Bose–Bose mixture on the ABB chain at filling 1/2 + 1/2

Each site of the infinite ABB chain (the pattern A, B, B repeats) holds any number of bosons a and b, with n = n_a + n_b. An A site (1/3 of all) has 2 AB bonds, and a B site has 1 AB bond and 1 BB bond.
H = −Σ_AB K_ij − 3 Σ_BB K_ij + Σ u_i, with K_ij = a_i†a_j + b_i†b_j + h.c. and u = (3/2)n_a(n_a − 1) + (3/2)n_b(n_b − 1) + 6n_a n_b, to which B sites add (2/3)n.
Bound e, the lowest energy per site at mean density ⟨n_a⟩ = 1/2 and ⟨n_b⟩ = 1/2.

Bounds and percentage ranges are rounded outwards (lower ends down, upper ends up). Gaps and other percentages come from the printed numbers.

Anderson's bound writes H as a sum of overlapping cluster Hamiltonians h, each at least its lowest level. A chemical potential handles the density: replacing u by v = u + 0.6n shifts e by 0.6. Each h conserves N = Σ n, so small N can be diagonalized (levels at or near the minimum are rounded down, to certified floors). For the tail of large N, h is bounded by a sum of one-site floors, since ±K_ij ≤ n_i + n_j, and minimizing over the composition gives u ≥ (3/2)n² − (3/2)n before the shift on B.
An AB bond, from A to B, has h = −K₁₂ + ½v₁ + ¼v₂. On |0, ab⟩, |b, a⟩, |a, b⟩, |ab, 0⟩ it is [32/15, −1, −1, 0; −1, 37/60, 0, −1; −1, 0, 37/60, −1; 0, −1, −1, 3.6]. For N = 0…3 the lowest levels, with their (N_a, N_b), are 0, −0.692 (1, 0), −0.9162 (2, 0), −0.651 (3, 0). For whole n the floor is 0.75n² − 1.45n ≥ 0.7n − 1.4 on A and 0.375n² − (127/120)n ≥ 0.7n − 121/60 on B, so h ≥ 0.7N − 41/12, which is at least −0.6167 from N = 4 on.
A BB bond has h = −3K₁₂ + ¾(v₁ + v₂). On |a, b⟩, |ab, 0⟩ (symmetrized) it is [1.9, −6; −6, 6.4]. For N = 0…4 the lowest levels, with their (N_a, N_b), are 0, −2.05 (1, 0), −3.0796 (2, 0), −3.037 (3, 0), −1.906 (4, 0). For whole n the floor is 1.125n² − 3.175n ≥ 2n − 5.85 on each end, so h ≥ 2N − 11.7, which is at least −1.7 from N = 5 on.
So e ≥ −0.6 + 2/3 × (−0.9162) + 1/3 × (−3.0796) ≥ −2.238.

For the star of bonds around an A site, let h be 0.66u + 0.23n at the centre, plus the mean of 0.12u + 0.46n − 0.92K over its 2 AB neighbours. For N = 0…7 the lowest levels, with their (N_a, N_b), are 0, −0.401 (1, 0), −0.5238 (2, 0), −0.514 (3, 0), −0.395 (4, 0), −0.175 (5, 0), 0.14 (6, 0), 0.55 (7, 0). For whole n the floor is 0.99n² − 1.68n ≥ 0.3n − 0.99 on the centre and 0.09n² − 0.28n ≥ 0.3n − 0.93 on each of 2 tips, so h ≥ 0.3N − 2.85, which is at least −0.45 from N = 8 on.
For the star of bonds around a B site, let h be 0.62u + 0.17n at the centre, plus 0.17u + 0.365n − 0.54K for its AB neighbour, plus 0.32u + 0.56n − 1.5K for its BB neighbour. For N = 0…5 the lowest levels, with their (N_a, N_b), are 0, −0.947 (1, 0), −1.379 (2, 0), −1.4549 (3, 0), −1.237 (4, 0), −0.728 (5, 0). For whole n the floor is 0.93n² − (179/75)n ≥ 0.45n − 293/150 on the centre, 0.255n² − 0.43n ≥ 0.45n − 0.74 on one tip and 0.48n² − (181/150)n ≥ 0.45n − 209/150 on one tip, so h ≥ 0.45N − 613/150, which is at least −1.3867 from N = 6 on.
The stars add up to H with u replaced by u + 0.96n, so e ≥ −0.96 + 1/3 × (−0.5238) + 2/3 × (−1.4549) ≥ −2.105.

Trial states bound e from above. The best Gutzwiller product of one-site states that was found without phase separation has probabilities P(0), P(1), … ≈ 0.265, 0.583, 0.143, 0.009, <0.001, … with |⟨a⟩| = 0.60 and |⟨b⟩| = 0.60 on A, and 0.235, 0.513, 0.219, 0.031, 0.002, <0.001, … with |⟨a⟩| = 0.69 and |⟨b⟩| = 0.69 on B. From its unrounded amplitudes, on-site energy 1.545 and hopping −2.977 give e ≤ −1.432. Products of clusters of 2 and 1 sites, holding all the BB bonds, give −1.645. Matrix-product states of bond dimension 2, 4 and 8 give −1.612, −1.931 and −1.935. Separating the species, each at density 1, in a matrix-product state, gives 1/2 × (−1.959) + 1/2 × (−1.959), or e ≤ −1.959.

In the table, a cluster's bonds first have equal weights within a class, each with its share of its ends. Then each u, n_a, n_b and bond gets its own weight. The chemical potential is optimized for every entry. Sectors up to the listed N (lower for a row's smaller clusters) are certified one by one, on symmetric states, which hold the lowest level by Perron–Frobenius. An asterisk means that the tail's floor is reached, so a higher N could do better. Gaps from the reweighted bounds to −1.959 are relative to T = 3.26, the size of the hopping energy in the phase-separated state.
clusters | sites | N ≤ | states in the largest sector | e ≥ (equal) | e ≥ (reweighted) | gap | seconds
bonds | 2, 2 | 18 | 100 | −2.237 | −2.224 | 8.1% | 2
stars | 3, 3 | 8 | 225 | −2.112 | −2.102 | 4.4% | 2
pairs of adjacent bonds of one class + BB bonds | 3, 2 | 8 | 117 | −2.156 | −2.156 | 6.0% | 0.3
4 consecutive sites | 4, 4 | 13 | 10080 | −2.049 | −2.031* | 2.2% | 28

For the 4 consecutive sites, leaving the weights of n, of u or of the bonds unoptimized gives −2.033, −2.041 or −2.038. With all weights free, also making equivalent sites agree on every P(n) up to n = 4 adds nothing visible. Thus −2.031 ≤ e ≤ −1.959, and the Gutzwiller bound is too high by 16% to 19% of T.

With the hopping scaled by s, using reweighted stars:
s | e ≥ | Gutzwiller e ≤
1/4 | 0.139 | 0.397
1/2 | −0.519 | −0.072
3/4 | −1.287 | −0.714
5/4 | −2.942 | −2.195
3/2 | −3.796 | −2.987
2 | −5.530 | −4.624
As e is concave in s, the true hopping energy at s = 1 is at least (−5.53 + 1.959)/1 = −3.571 and at most (−1.959 + 0.519)/0.5 = −2.88.